Weighted clusters for the mixed-field Ising antiferromagnet on a modulated square lattice, J = (1, 0.6, 0.5, 0.2), g = 2.5, h = 1.2

Spins 1/2 with Pauli matrices X, Y, Z sit on an infinite square lattice with a periodic pattern of couplings. Its 2D cell has four sites (A1, A2, B1, B2), and A2(0,−1) is A2 shifted by (0,−1) cells. Each cell's eight bonds form four symmetry classes:
class 1, J₁ = 1: A1–A2, A1–A2(0,−1) (making chains)
class 2, J₂ = 0.6: A1–B1, A2–B2(1,0) (making dimers)
class 3, J₃ = 0.5: B1–B2, B1–B2(0,−1) (making chains)
class 4, J₄ = 0.2: A1–B1(1,0), A2–B2 (making dimers)
H = Σ J ZᵢZⱼ − h Σ Xᵢ − g Σ Zᵢ counts each bond once, with g = 2.5 and h = 1.2. Bound the ground-state energy per site, e.

Bounds are rounded outwards (lower ones down, upper ones up). Gaps and percentages come from the printed numbers.

Let z₁, z₂, z₃, z₄ be the means of ⟨ZZ⟩ over each class, x(A), x(B) those of ⟨X⟩ over each letter's sites and m(A), m(B) those of ⟨Z⟩ over each letter's sites. Then e = 0.5 z₁ + 0.3 z₂ + 0.25 z₃ + 0.1 z₄ − 0.6 x(A) − 0.6 x(B) − 1.25 m(A) − 1.25 m(B). A site's X term anticommutes with its half of its bonds plus its Z term, of norm 3.9 at an A site and 3.4 at a B site. Their squares add, so e ≥ −(1/2)√(1.2² + 3.9²) − (1/2)√(1.2² + 3.4²) ≥ −3.8430.

Any state bounds e from above. These repeat a unit along the given cell vectors, perhaps with commuting or disjoint gates on top, so that interval arithmetic can evaluate them on the infinite lattice.
optimized unit | repeated by | e ≤
four unentangled spins | (1,0) (0,1) | −2.0674
four spins with 8 commuting gates exp(−iθSᶻSᶻ), one a bond, in local axes | (1,0) (0,1) | −2.1135
one 16-site cluster | (2,−2) (1,1) | −2.1090
one 16-site cluster joined by three 4-site and one 3-site gate | (2,−2) (1,1) | −2.1189

For Anderson's cluster bound, spread one cell's total couplings, 2 for z₁, 1.2 for z₂, 1 for z₃, 0.4 for z₄, −2.4 for x(A), −2.4 for x(B), −5 for m(A) and −5 for m(B), over the matching terms in a cluster, to make an operator W. Averaged over its symmetry copies, ⟨W⟩ = 4e in the ground state, so e ≥ λ/4 for its lowest eigenvalue λ. The weights can be tuned, and other terms added with weights that cancel over equivalent places, since neither changes that average. These are five of 36 clusters tried with tuned weights, each the best trade-off of bound and simplicity in its size range, except III, picked as a weaker contrast:
I, A1 with three of its four neighbours and two further sites: A1, B1, A2, A2(0,−1), B2, B2(0,−1)
II, a class-1 bond with its six neighbours: A1, A2, B1, B2(1,0), B2, B1(1,0), A1(0,1), A2(0,−1)
III, a class-3 bond with its six neighbours: B1, B2, A1, A2(−1,0), A2, A1(−1,0), B1(0,1), B2(0,−1)
IV, a class-1 bond with its six neighbours and two further sites: A1, A2, B1, B2(1,0), B2, B1(1,0), A1(0,1), A2(0,−1), B1(0,1), B2(1,−1)
V, a class-2 bond with its six neighbours and four further sites: A1, B1, A1(−1,0), B1(1,0), A2, A2(0,−1), B2, B2(0,−1), A2(−1,0), A2(−1,−1), A1(0,1), A1(0,−1)

The table has certified lower bounds on e, with the number of free weights in brackets. The gap is from a row's best bound to the best trial state's energy, relative to that energy's magnitude, 2.1189.
cluster | sites | bonds by class | equal weights | tuned weights | added pair terms | added three-site terms | gap | seconds
I | 6 | 2+1+2+2 | −2.4263 | −2.1343 (4) | −2.1343 (6) | none free | 0.73% | 0.1
II | 8 | 3+2+2+2 | −2.2811 | −2.1277 (5) | −2.1268 (21) | −2.1268 (75) | 0.37% | 0.6
III | 8 | 2+2+3+2 | −2.2230 | −2.1515 (5) | −2.1494 (21) | −2.1494 (75) | 1.4% | 0.6
IV | 10 | 3+4+4+2 | −2.1869 | −2.1267 (9) | −2.1262 (49) | not run | 0.34% | 2
V | 12 | 6+3+2+4 | −2.2282 | −2.1233 (17) | not run | not run | 0.21% | 5
On V, tuned weights close 96% of the gap from −2.2282. The 6 sites of I beat the 8 of III by 0.0151.

Number the sites of II from 1 to 8. Each row's terms share its weight evenly.
for | terms | equal weight | mean in a ground state of that W | tuned weight
z₁ | 1–2 | 2/3 | −0.521 | 1
z₁ | 1–8, 2–7 | 4/3 | −0.070 | 1
z₂ | 1–3, 2–4 | 1.2 | −0.179 | 1.2
z₃ | 3–5, 4–6 | 1 | 0.510 | 1
z₄ | 1–6, 2–5 | 0.4 | −0.042 | 0.4
x(A) | 1, 2 | −1.2 | 0.810 | −2.3
x(A) | 7, 8 | −1.2 | 0.497 | −0.1
x(B) | 3, 4 | −1.2 | 0.664 | −1.9
x(B) | 5, 6 | −1.2 | 0.585 | −0.5
m(A) | 1, 2 | −2.5 | 0.024 | −4.3
m(A) | 7, 8 | −2.5 | 0.848 | −0.7
m(B) | 3, 4 | −2.5 | 0.686 | −3.5
m(B) | 5, 6 | −2.5 | 0.799 | −1.5
Equal weights let m(A) be 0.024 on site 1 but 0.848 on the equivalent site 7. Tuning gives these two terms the weights −2.2 and −0.35, and both means become 0.446 in a mixture of the tuned W's lowest states. With these rounded weights, interval Cholesky factorization proves W ≥ −8.5137, so e ≥ −2.1285. The table's −2.1277 comes from a separate certificate, with the weights tuned to seven decimals.

The best lower bound is the table's entry for V with tuned weights, whose certificate isn't printed. So −2.1233 ≤ e ≤ −2.1189, which is 0.0515 to 0.0559 below the unentangled state's −2.0674. Diagonalizing 16 sites with periods (2,0) (0,2) gives an uncertified −2.1218.
uncertified mean | optimum of cluster V | best trial state | difference × coefficient in e
z₁ | 0.0156 | 0.0397 | 0.0121
z₂ | 0.2491 | 0.2742 | 0.0075
z₃ | 0.4824 | 0.4995 | 0.0043
z₄ | 0.2870 | 0.3207 | 0.0034
x(A) | 0.8137 | 0.8165 | −0.0017
x(B) | 0.6752 | 0.6742 | 0.0006
m(A) | 0.4516 | 0.4616 | −0.0125
m(B) | 0.7178 | 0.7253 | −0.0094
The last column adds up to 0.0043, which differs from cluster V's gap of 0.0044 owing to rounding.

Retuning cluster IV, without added terms, at other values of g gives these bounds, beside some of its uncertified means:
g | e ≥ | m(A) | m(B)
1 | −1.5676 | 0.09 | 0.24
1.5 | −1.6824 | 0.18 | 0.42
2 | −1.8693 | 0.31 | 0.59
3 | −2.4451 | 0.58 | 0.80
3.5 | −2.8134 | 0.70 | 0.86
4.5 | −3.6525 | 0.85 | 0.92
Used as a trial state at another g, the original ground state has energy e + (−0.5 m(A) − 0.5 m(B))(g − 2.5), which can't be below that row's bound. Since e ≤ −2.1189, g = 3 gives 0.5 m(A) + 0.5 m(B) ≤ (−2.4451 + 2.1189)/(−0.5) ≤ 0.653 and g = 2 gives 0.5 m(A) + 0.5 m(B) ≥ (−1.8693 + 2.1189)/0.5 ≥ 0.499.